Pairing of 48 active electrons in shells of a spherical metal cluster: quasi-spin bounds

Above 13 frozen levels, the model keeps five levels (1j, 2g, 3d, 4s, 1k) at ε = 0, 0.1, 1.6, 2.2, 2.8 (in model units), with room for Ω = 15, 9, 5, 1, 17 time-reversed pairs. All 48 electrons are paired (seniority 0). With p_j pairs in level j, and S₊ = Σ S_j₊ creating a pair in any state,
H = 0.2 p₂ + 3.2 p₃ + 4.4 p₄ + 5.6 p₅ − G S₊S₋, G = 0.3.
Bound the lowest energy E in this sector.

Bounds are rounded outwards (lower ones down, upper ones up), and the terms that go into them to the safe side. Gaps come from the printed numbers, unless stated otherwise.

The levels are quasi-spins 15/2, 9/2, 5/2, 1/2, 17/2, with S_j₊S_j₋ = p_j(Ω_j − p_j + 1). The Fermi sea p = (15, 9, 0, 0, 0) gives E ≤ 1.8 − 0.3·(15·1 + 9·1) = −5.4. The total quasi-spin is ≤ 47/2, so its Casimir gives S₊S₋ ≤ 24·24 = 576 and E ≥ 1.8 − 0.3·576 = −171. The state φ that attains 576 fills each level to 24/47, and has energy (24/47)·117.4 − 172.8 ≤ −112.8.

Schur complement. The state φ draws 24 of 47 places without replacement, so its energy variance is (24·23/46)·[604.04/47 − (117.4/47)²] ≤ 79.36. Orthogonal to φ the quasi-spin is ≤ 45/2, so S₊S₋ ≤ 23·23 and H ≥ 1.8 − 0.3·529 = −156.9. With φ's energy rounded down, the lower root of (−112.86 − E)(−156.9 − E) = 79.36 gives E ≥ −158.7.

Pair vibrations (RPA). Close the lowest two levels, with 24 pairs and energy 1.8. Let b = S_j₋/√Ω_j above and S_j₊/√Ω_j below. Then b†b is at most the number of excitations and [b, b†] ≤ 1, so Bogoliubov's sum of squares for true bosons, if stable, still bounds H from below. Give the bosons the coupling 0.046, and bound the other 0.254 of G by the Casimir. The modes solve
15/z + 9/(z − 0.2) + 5/(3.2 − z) + 1/(4.4 − z) + 17/(5.6 − z) = 1/0.046.
At z = 2.06 the left side is at most 7.282 + 4.839 + 4.386 + 0.428 + 4.803 < 1/0.046, so this chemical potential is stable, and the roots below that are ≤ 0.12 and 2.06. Their shifts from the closed levels give the zero-point energy, so E ≥ 1.8 − (0.12 − 0) − (2.06 − 0.2) − 0.254·576 ≥ −146.5.

Barta. No off-diagonal element of H is positive, so E is at least the least local energy Hψ/ψ of any ψ > 0. With the amplitude Π x_j^p_j on each placement of the 24 pairs, Hψ/ψ = Σ 2ε_j p_j − G[24 + (Σ p_j/x_j)(Σ (Ω_j − p_j) x_j)]. For x = 1, 0.988, 0.774, 0.711, 0.685, the five lowest of the 1,690 fillings p and the highest are
(0, 1, 5, 1, 17): 115.8 − 0.3·(24 + 33.697·22.904) ≥ −122.94
(1, 0, 5, 1, 17): 115.6 − 0.3·(24 + 33.684·22.892) ≥ −122.93
(15, 9, 0, 0, 0): 1.8 − 0.3·(24 + 24.1094·16.226) ≥ −122.76
(15, 4, 5, 0, 0): 16.8 − 0.3·(24 + 25.5086·17.296) ≥ −122.76
(15, 3, 5, 1, 0): 21 − 0.3·(24 + 25.903·17.573) ≥ −122.76
(3, 9, 0, 0, 12): 69 − 0.3·(24 + 29.6276·20.006) ≥ −116.02
So E ≥ −122.94.

Two-level pieces. Write H as a sum of four pieces, each with one step of the spectrum and a share of G, so that E is at least the sum of their minima. With q pairs above level k, a piece is tridiagonal in q, for two quasi-spins that Perron–Frobenius makes maximal.
k | piece | quasi-spins | q | lowest ≥
1 | 0.2 q − 0.009 S₊S₋ | 15/2, 16 | 9 to 24 | −2.160
2 | 3 q − 0.165 S₊S₋ | 12, 23/2 | 0 to 23 | −63.288
3 | 1.2 q − 0.063 S₊S₋ | 29/2, 9 | 0 to 18 | −26.638
4 | 1.2 q − 0.063 S₊S₋ | 15, 17/2 | 0 to 17 | −27.218
Summing all four, E ≥ −119.31.

The projected BCS state (S₁₊ + 0.99 S₂₊ + 0.79 S₃₊ + 0.73 S₄₊ + 0.67 S₅₊)²⁴|0⟩/24! has a squared norm of about 6.91×10⁹, the t²⁴ coefficient of (1 + t)¹⁵ (1 + 0.9801 t)⁹ (1 + 0.6241 t)⁵ (1 + 0.5329 t) (1 + 0.4489 t)¹⁷. It has ⟨p⟩ ≈ 9.01, 5.36, 2.41, 0.441, 6.78 and, from unrounded values, Σ 2ε_j⟨p_j⟩ ≤ 48.6839 and ⟨S₊S₋⟩ ≥ 557.1905, so E ≤ 48.6839 − 0.3·557.1905 ≤ −118.473. Barta's least and greatest local energies Hψ/ψ for a converged ψ > 0 (1,690 components, 50 ms) give −118.476 ≤ E ≤ −118.475, with ⟨p⟩ ≈ 9.01, 5.35, 2.42, 0.441, 6.78. That upper bound is a gain of 113.075 on the sea, of which this projected state misses 0.0018%.

The column G = 0.3 gives the gap from each lower bound above to −118.475, as a share of that gain. The other two use their own gains, and retuned, unrounded bounds.
method | G = 0.075 | G = 0.3 | G = 1.2 | time
Casimir | 696% | 46% | 9.4% | <1 ms
Schur | 656% | 36% | 1.4% | <1 ms
bosons | 225% | 25% | 5.3% | 0.2 s
Barta | 152% | 3.9% | 0.19% | 80 ms
two-level pieces | 55% | 0.74% | 0.034% | 0.1 s